A donor with 25 nuclei, in a field

An electron spin 1/2 has H = 900 Sᶻ + Σ A S·I (model values, MHz) with 1 × ²⁰⁹Bi (I = 9/2, A = 40) and 24 × ²⁹Si (I = 1/2, A = 3). Bound the lowest energy E at M = Sᶻ + Σ Iᶻ = −12, 0 and 9.

Bounds are rounded outwards (lower ones down, upper ones up), and the pieces' minima and the coefficients in Hψ/ψ are rounded down. Gains and percentages come from the printed bounds.

A star of bonds has no sign problem, so by Perron–Frobenius each group's total spin K is maximal in the lowest state, K = (9/2, 12). Give each a piece A S·K + βSᶻ − μm, with m = Sᶻ + Kᶻ. These sum to H − μM if Σβ = 900 + μ, and then E ≥ μM + the sum of their minima. Their lower Breit–Rabi levels are −A/4 − μm − ½√(A²(K+½)² + 2Aβm + β²), or AK/2 ± β/2 − μm in the stretched states m = ±(K+½). With μ = 0, β = (816, 84) gives E ≥ −501.675 − 60.454 = −562.129 at every M.

Barta's bound is E ≥ min Hψ/ψ for any ψ > 0, with the off-diagonal elements made negative. View a group as 2K qubits with n up, and take ψ = Π zⁿ. To the diagonal energy, flip-flops add −Σ|A|z(2K − n)/2 with the electron up, and −Σ|A|n/(2z) with it down.

M = −12. The basis state Sᶻ = −1/2, Kᶻ = (1/2, −12) gives E ≤ −(900 + 40×1/2 − 3×12)/2 = −442. With μ = −19.9 the minima are:
  A = 40, β = 861, at m = 0: −10 − ½√(200² + 861²) ≥ −451.962
  A = 3, β = 19.1, at m = −25/2 (stretched): 18 − 9.55 − 248.75 ≥ −240.300
So E ≥ −451.962 − 240.300 + 238.8 = −453.462. With z = (4.5, 0.0654), Hψ/ψ is at least:
  electron up, Σn = 4: −470.355 + 110n₁ + 1.598n₂, least at (0, 4): −463.963
  electron down, Σn = 5: −342 − 24.445n₁ − 24.436n₂, least at (5, 0): −464.225
So E ≥ −464.225 by Barta. Diagonalizing 11 states certifies [−453.4604, −453.4603], with ⟨Kᶻ⟩ ≈ (0.48, −12.00).

M = 0. The basis state Sᶻ = −1/2, Kᶻ = (9/2, −4) gives E ≤ −(900 + 40×9/2 − 3×4)/2 = −534. With μ = −1.56 the minima are:
  A = 40, β = 650.44, at m = 4: −10 + 6.24 − ½√(200² + 208140.8 + 650.44²) ≥ −413.398
  A = 3, β = 248, at m = −9/2: −0.75 − 7.02 − ½√(37.5² − 6696 + 248²) ≥ −126.318
So E ≥ −413.398 − 126.318 = −539.716. With z = (4.9, 4.9), Hψ/ψ is at least:
  electron up, Σn = 16: −716.4 + 118n₁ + 8.85n₂, least at (0, 16): −574.8
  electron down, Σn = 17: −342 − 24.082n₁ − 1.807n₂, least at (9, 8): −573.194
So E ≥ −574.8 by Barta. Diagonalizing 20 states certifies [−537.7759, −537.7758], with ⟨Kᶻ⟩ ≈ (4.49, −4.00).

M = 9. The basis state Sᶻ = −1/2, Kᶻ = (9/2, 5) gives E ≤ −(900 + 40×9/2 + 3×5)/2 = −547.5. With μ = −1.4 the minima are:
  A = 40, β = 670, at m = 4: −10 + 5.6 − ½√(200² + 214400 + 670²) ≥ −423.715
  A = 3, β = 228.6, at m = 9/2: −0.75 + 6.3 − ½√(37.5² + 6172.2 + 228.6²) ≥ −116.758
So E ≥ −423.715 − 116.758 − 12.6 = −553.073. With z = (6.1, 93.6), Hψ/ψ is at least:
  electron up, Σn = 25: −4125.6 + 142n₁ + 141.9n₂, least at (1, 24): −578
  electron down, Σn = 26: −342 − 23.279n₁ − 1.517n₂, least at (9, 17): −577.3
So E ≥ −578 by Barta. Diagonalizing 17 states certifies [−551.1718, −551.1717], with ⟨Kᶻ⟩ ≈ (4.49, 5.00).

Each bound's distance from the upper end of E's enclosure, relative to that end's gain below the basis state. The last two bounds optimize a log ψ that is quadratic in the n's:
M | gain | pieces | Barta | quadratic, lower | quadratic, upper
−12 | 11.4603 | 0.015% | 94% | −453.4604 (<0.01%) | −453.4603 (<0.01%)
0 | 3.7758 | 51% | 981% | −539.11 (35%) | −537.7755 (<0.01%)
9 | 3.6717 | 52% | 731% | −552.32 (31%) | −551.1716 (<0.01%)